4 to 40 fermions held together by an exponential well

N identical fermions move in the three-dimensional continuum at zero total momentum, with H = Σpᵢ²/2m + Σv(rᵢⱼ) over all pairs and v(r) = −12 exp(−r). Units are ħ = m = 1. They have two spin states. Bound the bottom E of the spectrum when these hold 2 + 2, 5 + 4, 9 + 8 or 20 + 20 particles.

Bounds are rounded outwards (lower ones down, upper ones up), with each boson energy in the summary rounded up. Gaps come from the printed numbers.

Pairs. At zero total momentum H is the sum over pairs of ap² + v with a = 2/N (Hall–Post), so an even pair is above that operator's lowest even level, and an odd pair above its lowest odd one (0 if there is none). Even pairs outnumber odd ones by at most Σ(column − row) over the Young diagram whose columns are the spin populations.
Stars. H is also half the sum, over each choice of a central particle, of the others moving independently around it in ap² + v with a = 1/(N − 1) (Lévy-Leblond). They must fill its levels by Pauli's rule. Let Fₙ be the sum of the lowest n states; labels such as 1p count the levels within a partial wave. A spin state with n particles then contributes [(N − n)Fₙ + nFₙ₋₁]/2.
Upper bounds come from determinants of oscillator orbitals, the lowest being exp(−r²/2s), filled in the order x, y, z, xx, xy, xz, yy, …. With Q quanta, their internal kinetic energy is (Q + (3/2)(N − 1))/2s, and their potential energy is a sum of Talmi integrals Iₖ, the means of v in the densities r²ᵏ exp(−r²/2s). As v is concave in r², any tangent α + λr² lies above it, and that solvable problem bounds E from the same side (envelope theory).

N = 2 + 2. At a = 1/2 the even and odd levels are at least −4.323 and −1.994. The diagram gives 0, so at least 3 of the 6 pairs are odd, and E ≥ 3 × (−4.323) + 3 × (−1.994) ≥ −18.96. At a = 1/3 the lowest states are at or above −5.073 (1s) and −2.825 (1p ×3), so E ≥ 2 F₂ + 2 F₁ = 2 × (−7.898) + 2 × (−5.073) ≥ −25.95. The determinant has Q = 2 and ⟨H⟩ = 3.25/s + (11/4)I₀ + (5/2)I₁ + (3/4)I₂. At s = 0.266, I₀, I₁, … ≈ −5.578, −4.254, −3.421, so ⟨H⟩ ≈ 12.22 − 28.54 and E ≤ −16.32. The tangent at r = 1.03 has α ≈ −6.490 and λ ≈ 2.080, so E ≤ 6α + 6.5√(8λ) ≤ −12.42.

N = 5 + 4. At a = 2/9 the even and odd levels are at least −5.779 and −3.653. The diagram gives −12, so at least 24 of the 36 pairs are odd, and E ≥ 12 × (−5.779) + 24 × (−3.653) ≥ −157.1. At a = 1/8 the lowest states are at or above −6.694 (1s), −4.778 (1p ×3) and −3.770 (2s), so E ≥ 2 F₅ + 5 F₄ + 2 F₃ = 2 × (−24.798) + 5 × (−21.028) + 2 × (−16.250) ≥ −187.3. The determinant has Q = 8 and ⟨H⟩ = 10/s + (143/16)I₀ + (353/16)I₁ + (17/16)I₂ + (63/16)I₃. At s = 0.139, I₀, I₁, … ≈ −6.8225, −5.6043, −4.7855, −4.1787, so ⟨H⟩ ≈ 71.94 − 206.16 and E ≤ −134.2. The tangent at r = 0.803 has α ≈ −7.534 and λ ≈ 3.347, so E ≤ 36α + 20√(18λ) ≤ −115.9.

N = 9 + 8. At a = 2/17 the even and odd levels are at least −6.784 and −4.892. The diagram gives −56, so at least 96 of the 136 pairs are odd, and E ≥ 40 × (−6.784) + 96 × (−4.892) ≥ −741.0. At a = 1/16 the lowest states are at or above −7.656 (1s), −6.011 (1p ×3), −5.070 (2s) and −4.719 (1d ×5), so E ≥ 4 F₉ + 9 F₈ + 4 F₇ = 4 × (−49.635) + 9 × (−44.916) + 4 × (−40.197) ≥ −763.6. The determinant has Q = 24 and ⟨H⟩ = 24/s + (187/8)I₀ + (619/8)I₁ − (95/8)I₂ + (305/8)I₃ + 9I₄. At s = 0.0906, I₀, I₁, … ≈ −7.572, −6.458, −5.684, −5.095, −4.622, so ⟨H⟩ ≈ 264.9 − 845.0 and E ≤ −580.1. The tangent at r = 0.712 has α ≈ −7.9841 and λ ≈ 4.1348, so E ≤ 136α + 48√(34λ) ≤ −516.7.

N = 20 + 20. At a = 1/20 the even and odd levels are at least −7.933 and −6.374. The diagram gives −360, so at least 570 of the 780 pairs are odd, and E ≥ 210 × (−7.933) + 570 × (−6.374) ≥ −5300. At a = 1/39 the lowest states are at or above −8.674 (1s), −7.360 (1p ×3), −6.556 (2s), −6.294 (1d ×5), −5.666 (2p ×3) and −5.389 (1f ×7), so E ≥ 20 F₂₀ + 20 F₁₉ = 20 × (−123.501) + 20 × (−118.112) ≥ −4833. The determinant has Q = 90 and ⟨H⟩ = 74.25/s + ⟨V⟩. At s = 0.0516, ⟨H⟩ ≈ 1439 − 5331 and E ≤ −3892. The tangent at r = 0.605 has α ≈ −8.535 and λ ≈ 5.416, so E ≤ 780α + 148.5√(80λ) ≤ −3566.

Summary. The first bound puts every pair in the even level. The gap is between the best lower bound and the upper one, relative to the size of the lower bound.
N | no Pauli rule | parity | stars | upper bound | gap
2 + 2 | −25.94 | −18.96 | −25.95 | −16.32 | 14% (parity)
5 + 4 | −208.1 | −157.1 | −187.3 | −134.2 | 15% (parity)
9 + 8 | −922.7 | −741.0 | −763.6 | −580.1 | 22% (parity)
20 + 20 | −6188 | −5300 | −4833 | −3892 | 19% (stars)
Subtracting the energy of a Gaussian state of as many bosons proves that antisymmetry costs at least −18.96 + 25.58 = 6.62 for N = 4, −157.1 + 206.6 = 49.5 for N = 9, −741.0 + 918.7 = 177.7 for N = 17 and −4833 + 6172 = 1339 for N = 40.